Casimir bounds for Fe₈ as a sulfide-bridged doubly bridged double cubane

Sites 1, 2, 5, 6, 8 are Fe²⁺ (s = 2); sites 3, 4, 7 are Fe³⁺ (s = 5/2). H = Σ J Sᵢ·Sⱼ over 14 bonds (model values, cm⁻¹):
J = 300 on 3–4
J = 200 on 3–6, 4–5
J = 150 on 1–4, 2–3, 5–6, 5–7, 5–8, 6–7, 6–8
J = 100 on 1–2, 1–3, 2–4, 7–8
Bound E₀, the lowest of its 675,000 energies, by splitting H into solvable pieces.

Bounds are rounded outwards (lower ones down, upper ones up). Gaps, the slack and its shares come from the printed numbers.

If H is a sum of pieces, E₀ is at least the sum of their lowest eigenvalues. S(A) sums the spins on the sites A, so S(A)² = Σ s(s+1) + 2Σ Sᵢ·Sⱼ. Two such spins of sizes a and b, coupled to c (written a ⊗ b → c), have S(A)·S(B) = [c(c+1) − a(a+1) − b(b+1)]/2. Images are under (1 2)(3 4)(5 6).

Minimizing each bond, E₀ ≥ −100×2×(2 + 1) − 3×100×2×(5/2 + 1) − 4×150×2×(5/2 + 1) − 300×(5/2)×(5/2 + 1) − 2×200×2×(5/2 + 1) − 3×150×2×(2 + 1) = −15025. That would need S₃·S(1,2,4,6) = −3×7 − 8.75 = −29.75, below its minimum −23.75.

A star is a site with some of its neighbours. A linear program shares the couplings among stars:
  75 S₅·S(4,6,7,8) ≥ −75×2×(9 + 1) = −1500; likewise S₆·S(3,5,7,8)
  50 S₃·S(1,2,4) ≥ −50×(5/2)×(13/2 + 1) = −937.5; likewise S₄·S(1,2,3)
  100 S₃·S(2,4,6) ≥ −100×(5/2)×(13/2 + 1) = −1875; likewise S₄·S(1,3,5)
  25 S₅·S(4,7,8) ≥ −25×2×(7 + 1) = −400; likewise S₆·S(3,7,8)
  50 S₇·S(5,6,8) ≥ −50×(5/2)×(6 + 1) = −875
  50 S₈·S(5,6,7) ≥ −50×2×(13/2 + 1) = −750
  50 S₁·S(2,3) ≥ −50×2×(9/2 + 1) = −550; likewise S₂·S(1,4)
Pairs in several pieces get their full J: 2×50 = 100 on 1–2, 1–3, 7–8; 100 + 50 = 150 on 1–4; 2×100 + 2×50 = 300 on 3–4; 100 + 75 + 25 = 200 on 3–6; 2×75 = 150 on 5–6; 75 + 50 + 25 = 150 on 5–7, 5–8 (and pairs equivalent by symmetry). So E₀ ≥ −2×1500 − 2×937.5 − 2×1875 − 2×400 − 875 − 750 − 2×550 = −12150. No weights do better: ⟨Sᵢ·Sⱼ⟩ = −6 on 1–2; −5 on 1–3, 1–4, 2–3, 2–4, 3–6, 4–5; −8.75 on 3–4; −4 on 5–6; −6.125 on 5–7, 6–7; −4.875 on 5–8, 6–8; −5.25 on 7–8 obeys all such inequalities at this energy. But it makes S(1,2,3,4)² = 29.5 + 2×(−6 − 4×5 − 8.75) = −40, below its minimum 0.

Adding triangles and tetrahedra:
  50 S(1,2,3,4)² ≥ 0
  50 S₃·S(2,4,6) ≥ −50×(5/2)×(13/2 + 1) = −937.5; likewise S₄·S(1,3,5)
  75 S(5,6,7,8)² ≥ 75×(1/2)×(3/2) = 56.25
  50 S₃·S(4,6) ≥ −50×(5/2)×(9/2 + 1) = −687.5; likewise S₄·S(3,5)
  100 S₃·S₆ ≥ −100×2×(5/2 + 1) = −700; likewise S₄·S₅
  −50 S₇·S₈ ≥ −50×(5/2)×2 = −250
Pairs in several pieces get their full J: 100 + 50 = 150 on 1–4; 100 + 4×50 = 300 on 3–4; 100 + 2×50 = 200 on 3–6; 150 − 50 = 100 on 7–8 (and pairs equivalent by symmetry). Subtract the squares' s(s+1) terms, 325×6 + 175×8.75 = 3481.25. So E₀ ≥ −2×937.5 + 56.25 − 2×687.5 − 2×700 − 250 − 3481.25 = −8325. Bicliques such as S(1,2)·S(3,4) gain nothing.

S(A)², S(B)² and S(A)·S(B) commute, so mixed pieces are solvable too, bonded or not:
  −33 S(3,4)·S(5,6,7,8) + 11.5 S(3,4)² + 17 S(5,6,7,8)² is least at 0 ⊗ 1/2 → 1/2: −33×0 + 11.5×0 + 17×0.75 = 12.75
  33 S₃·S(1,2,4,6) + 7.5 S(1,2,4,6)² is least at 5/2 ⊗ 11/2 → 3: 33×(−16.25) + 7.5×35.75 = −268.125 [2 images]
  83 S₅·S(4,6,7,8) + 16.5 S(4,6,7,8)² is least at 2 ⊗ 5 → 3: 83×(−12) + 16.5×30 = −501 [2 images]
  −18 S(1,2)·S(3,4) + 18 S(1,2)² + 2.5 S(3,4)² is least at 0 ⊗ 0 → 0: −18×0 + 18×0 + 2.5×0 = 0
  103 S₃·S(2,4,6) + 19.5 S(2,4,6)² is least at 5/2 ⊗ 13/2 → 4: 103×(−18.75) + 19.5×48.75 = −980.625 [2 images]
  −29 S₅·S(1,2,3) + 8.5 S(1,2,3)² is least at 2 ⊗ 5/2 → 9/2: −29×5 + 8.5×8.75 = −70.625 [2 images]
  −25 S₅·S(1,3,6) + 7 S(1,3,6)² is least at 2 ⊗ 7/2 → 11/2: −25×7 + 7×15.75 = −64.75 [2 images]
Pairs in several pieces get their full J: 36 + 2×17 + 2×15 = 100 on 1–2; 39 + 33 + 17 + 15 + 14 − 18 = 100 on 1–3; 103 + 33 + 17 + 15 − 18 = 150 on 1–4; 39 + 15 − 25 − 29 = 0 on 1–5; 15 + 14 − 29 = 0 on 1–6; 2×103 + 2×33 + 23 + 5 = 300 on 3–4; 39 + 33 + 15 − 25 − 29 − 33 = 0 on 3–5; 103 + 83 + 33 + 14 − 33 = 200 on 3–6; 33 − 33 = 0 on 3–7, 3–8; 2×83 + 34 − 2×25 = 150 on 5–6; 83 + 34 + 33 = 150 on 5–7, 5–8; 34 + 2×33 = 100 on 7–8 (and pairs equivalent by symmetry). Subtract the squares' s(s+1) terms, 196×8.75 + 338×6 = 3743. So E₀ ≥ 12.75 − 2×268.125 − 2×501 − 2×980.625 − 2×70.625 − 2×64.75 − 3743 = −7500.5.

Any state's mean energy bounds E₀ from above. A collinear state with 2, 4, 6, 7 down frustrates 1–3, 2–4, 5–8, 6–7 and gives −1875 − 2×1000 − 3×750 − 2×600 − 500 − 400 + 2×500 + 600 + 750 = −5875. In a coupled state Sᵢ acts as gᵢS(A) (projection theorem), with g = 1 at first. Joining A to B adds the energy K times the product S(A)·S(B), where K = Σ J gᵢgⱼ over the bonds between them:
  Align S(1,3,5) to 13/2: g = 4/13 for s = 2 and 5/13 for s = 5/2, inner bonds 100×5 = 500.
  Align S(2,4,6) to 13/2: g = 4/13 for s = 2 and 5/13 for s = 5/2, inner bonds 100×5 = 500.
  S₇ with S₈, 5/2 ⊗ 2 → 1/2: product (0.75 − 8.75 − 6)/2 = −7, K = 100, energy −700.
  S(1,3,5) with S(2,4,6), 13/2 ⊗ 13/2 → 0: product (0 − 48.75 − 48.75)/2 = −48.75, K = 100×(4/13)×(4/13) + 2×150×(4/13)×(5/13) + 300×(5/13)×(5/13) + 2×200×(4/13)×(5/13) + 150×(4/13)×(4/13) = 25500/169, energy −95625/13.
So E₀ ≤ 2×500 − 700 − 95625/13 = −91725/13, with S = 1/2 carried by S(7,8).

method | certified E₀ | relative gap to −7159.6
14 bonds | ≥ −15025.0 | 110%
+ 60 stars | ≥ −12150.0 | 70%
+ 10 triangles and tetrahedra | ≥ −8325.0 | 16%
+ 7 bicliques | ≥ −8325.0 | 16%
12 pieces as above | ≥ −7500.5 | 4.8%
best mixed pieces found (0.2 s) | ≥ −7498.7 | 4.7%
SDP, ⟨O†O⟩ ≥ 0 for O linear in the spins (16 moments, <0.1 s) | ≥ −8484.8 | 19%
SDP, O quadratic (230 moments, 0.2 s) | ≥ −7189.0 | 0.41%
collinear | ≤ −5875.0 | 18%
coupled | ≤ −7055.7 | 1.5%
matrix-product state (30 multiplets kept, S = 1/2, 2 s) | ≤ −7159.6 | 0

Uncertified ⟨Sᵢ·Sⱼ⟩, averaged over images, in the matrix-product state (coupled state in brackets): −5.35 (−4.62) on 1–2, 4.65 (5.00) on 1–3, −5.13 (−5.77) on 1–4, −7.36 (−7.21) on 3–4, −5.87 (−5.77) on 3–6, −4.90 (−4.62) on 5–6, −0.21 (0.00) on 5–7, 0.12 (0.00) on 5–8, −7.00 (−7.00) on 7–8. The last split's slack, −7159.6 + 7500.5 = 340.9, divides among its pieces by how far their means in that state (from unrounded correlations) exceed their minima:
piece | mean | minimum | share with images
−33 S(3,4)·S(5,6,7,8) + 11.5 S(3,4)² + 17 S(5,6,7,8)² | 133 | 12.75 | 35%
−25 S₅·S(1,3,6) + 7 S(1,3,6)² | −13.6 | −64.75 | 30%
−18 S(1,2)·S(3,4) + 18 S(1,2)² + 2.5 S(3,4)² | 47 | 0 | 14%
83 S₅·S(4,6,7,8) + 16.5 S(4,6,7,8)² | −484 | −501 | 10%
−29 S₅·S(1,2,3) + 8.5 S(1,2,3)² | −61.1 | −70.625 | 6%
103 S₃·S(2,4,6) + 19.5 S(2,4,6)² | −973.1 | −980.625 | 4%
33 S₃·S(1,2,4,6) + 7.5 S(1,2,4,6)² | −267.1 | −268.125 | 1%